Bounds on the charge gap of the pentadienyl radical in the Hubbard model

The molecule is C₅H₇, with the SMILES [CH2]C=CC=C. Its five carbons, numbered in that order, have one π orbital each, and the four bonds are 1–2–3–4–5. The Hamiltonian is H = −t Σ hᵢⱼ + U Σ nᵢ↑nᵢ↓, where hᵢⱼ = Σσ (c†ᵢσ cⱼσ + h.c.) hops along a bond. Here t = 1 and U = 3, so energies are in units of t.

E(N) is the lowest energy of this finite lattice model with N π electrons and any spin. We bound Δ = E(6) + E(4) − 2E(5), the model's ionization energy less its electron affinity.

Bounds are rounded outwards (lower ones down, upper ones up). Differences and percentages come from the printed numbers.

The Hückel levels are ±1.732, ±1 and 0, so five free electrons leave an open shell, with one in the orbital at 0. Atom by atom, the frontier orbital is (0.58, 0, −0.58, 0, 0.58) at 0. The graph is bipartite, so particle–hole symmetry gives E(6) = E(4) + 3.

energy | N = 4 | N = 5 | N = 6 | second difference
free electrons | −5.464 | −5.464 | −5.464 | 0.000
least interaction energy | 0 | 0 | 3 | 3
best determinant found (upper bounds) | −3.156 | −2.435 | −0.156 | 1.558
numerical eigenvector (upper bounds) | −3.742 | −2.904 | −0.742 | 1.324

The numerical eigenvectors have spins 0, 1/2 and 0. To prove Δ > 0, lower bounds on E(4) and E(6) must add up to more than 2×(−2.904) = −5.808. For each N we minimize ⟨H⟩ over moments for which ⟨A†B⟩ is a positive semidefinite matrix and ⟨A†(Σnᵢ − N)⟩ = 0, averaging over the symmetry (1↔5, 2↔4), and verify the dual solution in interval arithmetic. For N = 5 every multiplet has a member with total Sᶻ = ½, so that is fixed too. Rung 0 draws A and B from 1, cᵢσ, nᵢ, nᵢ↑nᵢ↓, cᵢ↑cᵢ↓ and the spins Sᵢ, and each later rung adds a family, all together with adjoints, spin-rotated images and i ↔ j.

rung | added | most moments | seconds | E(4) ≥ | E(5) ≥ | E(6) ≥ | Δ ≥ | Δ ≤
0 | – | 52 | 0.2 | −5.465 | −5.465 | −2.465 | −2.122 | 6.446
1 | nᵢ↓cᵢ↑ on the 5 atoms | 68 | 0.2 | −4.049 | −3.111 | −1.049 | 0.710 | 1.738
2 | Sᶻᵢcⱼ↑ + S⁻ᵢcⱼ↓ on the 4 bonds | 108 | 0.3 | −3.825 | −2.967 | −0.825 | 1.158 | 1.450
3 | Sᶻᵢcₖ↑ + S⁻ᵢcₖ↓ on the 3 pairs i, k two bonds apart | 150 | 0.5 | −3.800 | −2.941 | −0.800 | 1.208 | 1.398
4 | c†ᵢσ cⱼσ′ and cᵢσ cⱼσ′ on the 4 bonds | 191 | 0.6 | −3.795 | −2.939 | −0.795 | 1.218 | 1.394
5 | c†ⱼ↓cᵢ↑cᵢ↓ on the 4 bonds | 244 | 0.7 | −3.774 | −2.927 | −0.774 | 1.260 | 1.370
6 | nᵢcⱼ↑ on the 4 bonds | 309 | 1.1 | −3.751 | −2.917 | −0.751 | 1.306 | 1.350
7 | the spin-½ parts of c†cc, one factor per atom, on the 3 connected triples | 447 | 3.0 | −3.744 | −2.908 | −0.744 | 1.320 | 1.332

Rung 1 is the first to prove Δ > 0. By the last, five electrons are favoured over both 4 and 6 for every chemical potential between −2.904 + 3.744 = 0.840 and −0.744 + 2.904 = 2.160. Rung 2 shows that the determinants' 1.558 is too high. The last brackets on the three energies are 0.002, 0.004 and 0.002 wide, which makes that on Δ 0.012 wide, or 0.91% of the trial states' |Δ|.

Rung 7 gives these bounds when it is told less about the sector.

rung 7 with | E(4) ≥ | E(5) ≥ | E(6) ≥ | Δ ≥ | Δ ≤
no condition on Sᶻ | −3.744 | −2.919 | −0.744 | 1.320 | 1.354
only ⟨Σnᵢ⟩ = N | −3.744 | −2.919 | −0.744 | 1.320 | 1.354

These are some of the last rung's uncertified moments, with the symmetry-averaged trial states' in brackets.

moment | N = 4 | N = 5 | N = 6
⟨n₁⟩ | 0.790 (0.790) | 1.000 (1.000) | 1.210 (1.210)
⟨n₂⟩ | 0.860 (0.860) | 1.000 (1.000) | 1.140 (1.140)
⟨n₃⟩ | 0.700 (0.699) | 1.000 (1.000) | 1.300 (1.301)
Σ⟨nᵢ↑nᵢ↓⟩ | 0.365 (0.366) | 0.560 (0.561) | 1.365 (1.366)

For other values of U rung 7 gives:

U | E(4) | E(5) | E(6) | Δ ≥ | trial Δ | Δ ≤
1 | [−4.729, −4.728] | [−4.403, −4.402] | [−3.729, −3.728] | 0.346 | 0.348 | 0.350
2 | [−4.167, −4.166] | [−3.556, −3.554] | [−2.167, −2.166] | 0.774 | 0.776 | 0.780
4 | [−3.426, −3.423] | [−2.422, −2.417] | [0.574, 0.577] | 1.982 | 1.988 | 1.998
8 | [−2.733, −2.725] | [−1.388, −1.382] | [5.267, 5.275] | 5.298 | 5.314 | 5.326
16 | [−2.266, −2.258] | [−0.726, −0.721] | [13.734, 13.742] | 12.910 | 12.926 | 12.936